Be³⁺ in a spherical cavity with a screening cloud: local-energy bounds

In atomic units, H = −½∇² − 4/r + 1.5 − 0.03125r² acts in the 3D continuum region r < 4, with ψ = 0 at r = 4. The terms after the first two are the potential of a uniform cloud of charge −4 that fills the ball. Bound E, the second level with ℓ = 2, from both sides. Levels are counted within that sector.

Bounds, including intermediate ones, are rounded outwards (lower ones down, upper ones up). Gaps and shortfalls come from the printed numbers.

The terms 1.5 − 0.03125r² are at least 1. Removing the wall at r = 4 lowers every level, to the Coulomb level n = 2 + 2 = 4, so E ≥ −4²/(2·4²) + 1 = 0.5000. A share 0.59 of the kinetic energy holds −4/r above its level n = 3, −(8/9)/0.59. The other 0.41 sees the empty cavity, whose second level exceeds 2.584, so E ≥ 0.41·2.584 − (8/9)/0.59 + 1 ≥ 0.5528. The tangent 4/r ≤ (21/8)/r² + 32/21 turns the empty cavity's Bessel order 5/2 into 1. That function's second positive zero exceeds 7.015, so E ≥ 7.015²/32 − 32/21 + 1 ≥ 1.014.

Put r = 4x and write the radial function as r² f(x). On 0 < x < 1,
  Hf = [−x f″ − 6f′ − (32 − 48x + 16x³)f]/(32x).
The boundary condition is f(1) = 0. Any such f with one simple node and a bounded local energy e = Hf/f is the second eigenfunction of H − e, with eigenvalue 0, so E lies between the extremes of e. The node is put at x = 16/29. For e to stay finite, f needs f′(0) = −(16/3)f(0) (the cusp), f″(1) = −6f′(1) and f″(16/29) = −(87/8)f′(16/29).

The simplest choice is f = 55578624 − 296419328x + 627905088x² − 674565193x³ + 371259363x⁴ − 83758554x⁵ = (1 − x)(16 − 29x)(3473664 − 8756528x + 8320317x² − 2888226x³). Then e = (52539394 − 135538047x + 109054956x² + 367400x³ − 33281268x⁴ + 11552904x⁵)/(27789312 − 70052224x + 66562536x² − 23105808x³), which is least near x = 0.66 and greatest at x = 1, so 1.49 ≤ E ≤ 3.94.

Degree 8 allows:
  f = (1 − x)(16 − 29x)(23808 − 60016x + 65545x² − 39679x³ + 11493x⁴ + 593x⁵ − 899x⁶) = 380928 − 2031616x + 4439872x² − 5324853x³ + 3870248x⁴ − 1658388x⁵ + 292228x⁶ + 57652x⁷ − 26071x⁸,
  f′ = −2031616 + 8879744x − 15974559x² + 15480992x³ − 8291940x⁴ + 1753368x⁵ + 403564x⁶ − 208568x⁷,
  f″ = 8879744 − 31949118x + 46442976x² − 33167760x³ + 8766840x⁴ + 2421384x⁵ − 1459976x⁶,
  32x·Hf = 21138048x − 111797000x² + 238085376x³ − 264015624x⁴ + 148515320x⁵ − 8599040x⁶ − 47030504x⁷ + 30135776x⁸ − 5927056x⁹ − 922432x¹⁰ + 417136x¹¹,
  e = (165141 − 408955x + 410538x² − 166753x³ − 52817x⁴ + 86512x⁵ − 28380x⁶ − 1186x⁷ + 1798x⁸)/(95232 − 240064x + 262180x² − 158716x³ + 45972x⁴ + 2372x⁵ − 3596x⁶).
Expand both polynomials in x^j(1 − x)^(8 − j):
j | numerator | denominator | ratio
0 | 165141 | 95232 | 1.7341
1 | 912173 | 521792 | 1.7482
2 | 2171801 | 1248228 | 1.7399
3 | 2956316 | 1706012 | 1.7329
4 | 2517933 | 1449092 | 1.7376
5 | 1352945 | 773452 | 1.7492
6 | 440687 | 250044 | 1.7624
7 | 78228 | 44720 | 1.7493
8 | 5898 | 3380 | 1.7450
The denominators are positive, so f has no other zero and e is a weighted mean of the ratios. Rows 3 and 6, rounded outwards, prove 1.7328 ≤ E ≤ 1.7625. Subdivision sharpens that to 1.7340 ≤ E ≤ 1.7520, with e least at x = 0.

The next level in the sector is Δ ≈ 1.91 higher. Polynomials that share a numerical solution's node, near x = 0.5511, are fitted to flatten e about its energy. Checked exactly, they give:
degree | lower | upper | gap/Δ | seconds
7 | 1.735 | 1.753 | 0.0094 | 0.01
9 | 1.7444 | 1.7455 | 5.8e-4 | 0.02
11 | 1.7448964 | 1.7449017 | 2.8e-6 | 0.02
13 | 1.74489900 | 1.74489928 | 1.5e-7 | 0.03

At E ≈ 1.745 the eigenfunction's series begins 1 − 5.33x + 11.6x² − 13.8x³ + 9.26x⁴ − 2.06x⁵, and f/380928 begins 1 − 5.33x + 11.7x² − 14.0x³ + 10.2x⁴ − 4.35x⁵. The printed f of degree 8 has ⟨r⟩ ≈ 2.231, against 2.232 for the eigenfunction (both uncertified). Its bounds are 0.0094 Δ apart, while its mean energy is only 2.2e-6 Δ below E (from unrounded values). With the node held at 16/29, the fit of degree 13 gives only 1.738 ≤ E ≤ 1.751, a gap of 0.0068 Δ. The comparison bounds fall short of the best upper bound by 0.65 Δ (free atom), 0.62 Δ (shared kinetic energy) and 0.38 Δ (inverse-square tangent).

Local-energy bounds on the same level with ∂ψ/∂r = −σψ at r = 4:
σ | lower | upper
0 | 0.9704 | 0.9705
0.2 | 1.0306 | 1.0307
2 | 1.4010 | 1.4011
∞ (ψ = 0) | 1.7448 | 1.7449